Low levels of the soft-core Coulomb potential, bounded by tangent power laws

In the continuum in three dimensions, H = −½∇² + V(r) in atomic units, with V(r) = −1/√(r² + 0.25). A level (n,ℓ) has n radial nodes and angular momentum ℓ. Bound (0,0), (0,1), (1,0), (1,1), (0,3), (2,0), (0,4), (2,1) and (1,3), with errors relative to each level's binding energy.

Bounds are rounded outwards (lower ones down, upper ones up). Errors and gaps come from the printed numbers.

Here V′ = 8r/(1 + 4r²)^(3/2) is positive, and V″ = −8(8r² − 1)/(1 + 4r²)^(5/2). If V is a convex function of h(r), each tangent c + a h lies below V and bounds every level from below, by min–max. Concavity gives upper bounds. Any contact radius t is valid. The tables round the best t, and give the tangent's a and c, the level in the potential a h, and the bound that results. Errors are measured from the middle of the node count's intervals, in the last table.

For h = −1/r, rV″ + 2V′ = 24r/(1 + 4r²)^(5/2) is positive, so V is convex in h. Then a = 8t³/(1 + 4t²)^(3/2) and c = −2/(1 + 4t²)^(3/2). The Coulomb levels give E ≥ c − 0.5a²/N², with N = n + ℓ + 1. This is best where t³V′ = 8t⁴/(1 + 4t²)^(3/2) equals N².
level | N | t | a | c | level of a h | lower | error
(0,0) | 1 | 1.25 | 0.8004 | −0.1025 | −0.3203 | −0.423 | 18%
(0,1) | 2 | 4.1 | 0.97810 | −0.00355 | −0.11958 | −0.1232 | 1.9%
(1,0) | 2 | 4.1 | 0.9781 | −0.0035 | −0.1196 | −0.124 | 17%
(1,1) | 3 | 9 | 0.99539 | −0.00034 | −0.05504 | −0.0554 | 1.9%
(0,3) | 4 | 16 | 0.998537 | −0.0000609 | −0.0311586 | −0.031220 | 0.052%
(2,0) | 3 | 9 | 0.99539 | −0.00034 | −0.05504 | −0.0554 | 11%
(0,4) | 5 | 25 | 0.9994003 | −0.00001599 | −0.01997602 | −0.0199921 | 0.016%
(2,1) | 4 | 16 | 0.99854 | −0.000061 | −0.031159 | −0.03122 | 1.5%
(1,3) | 5 | 25 | 0.9994003 | −0.00001599 | −0.01997602 | −0.019993 | 0.083%

For h = r², rV″ − V′ = −96r³/(1 + 4r²)^(5/2) is negative, so V is concave in h. Then a = 4/(1 + 4t²)^(3/2) and c = −2(1 + 6t²)/(1 + 4t²)^(3/2). The oscillator gives E ≤ c + M√(0.5a), with M = 4n + 2ℓ + 3. This is best where t³V′ = 8t⁴/(1 + 4t²)^(3/2) equals 0.25M².
level | M | t | a | c | level of a h | upper | error
(0,0) | 3 | 2.4 | 0.03394 | −0.6034 | 0.3908 | −0.212 | 41%
(0,1) | 5 | 6.3 | 0.001981 | −0.2369 | 0.1574 | −0.079 | 35%
(1,0) | 7 | 12.3 | 0.0002680 | −0.1218 | 0.0810 | −0.040 | 62%
(1,1) | 9 | 20 | 0.00006244 | −0.07496 | 0.05029 | −0.0246 | 55%
(0,3) | 9 | 20 | 0.00006244 | −0.07496 | 0.05029 | −0.0246 | 21%
(2,0) | 11 | 30 | 0.00001851 | −0.04999 | 0.03346 | −0.0165 | 67%
(0,4) | 11 | 30 | 0.00001851 | −0.04999 | 0.03346 | −0.0165 | 17%
(2,1) | 13 | 42 | 6.747×10⁻⁶ | −0.03571 | 0.02388 | −0.0118 | 62%
(1,3) | 13 | 42 | 6.747×10⁻⁶ | −0.03571 | 0.02388 | −0.0118 | 41%

A validated node count gives the true levels. They are shown with the gap between the best bounds above, the uncertified mean radius, and the local power 1 + rV″/V′ there:
level | E between | envelope gap | ⟨r⟩ | power
(0,0) | −0.3572 and −0.3571 | 59% | 2.04 | −0.83
(0,1) | −0.12089 and −0.12088 | 37% | 5.20 | −0.97
(1,0) | −0.1061 and −0.1060 | 79% | 7.04 | −0.98
(1,1) | −0.05436 and −0.05435 | 57% | 12.8 | −1.00
(0,3) | −0.0312038 and −0.0312037 | 21% | 18.0 | −1.00
(2,0) | −0.04980 and −0.04979 | 78% | 15.0 | −1.00
(0,4) | −0.01998892 and −0.01998891 | 17% | 27.5 | −1.00
(2,1) | −0.030746 and −0.030745 | 63% | 23.4 | −1.00
(1,3) | −0.0199764 and −0.0199763 | 41% | 31.5 | −1.00

Of the eight steps between these levels in order of energy, the envelopes prove (0,0) < (0,1). Convexity in −1/r itself (Baumgartner–Grosse–Martin) puts (1,0) above (0,1), (2,0) above (1,1) and (1,3) above (0,4), in fact by 0.015, 0.0046 and 0.000013. Concavity in r² puts (1,1) below (0,3) and (2,1) below (1,3), in fact by 0.023 and 0.011.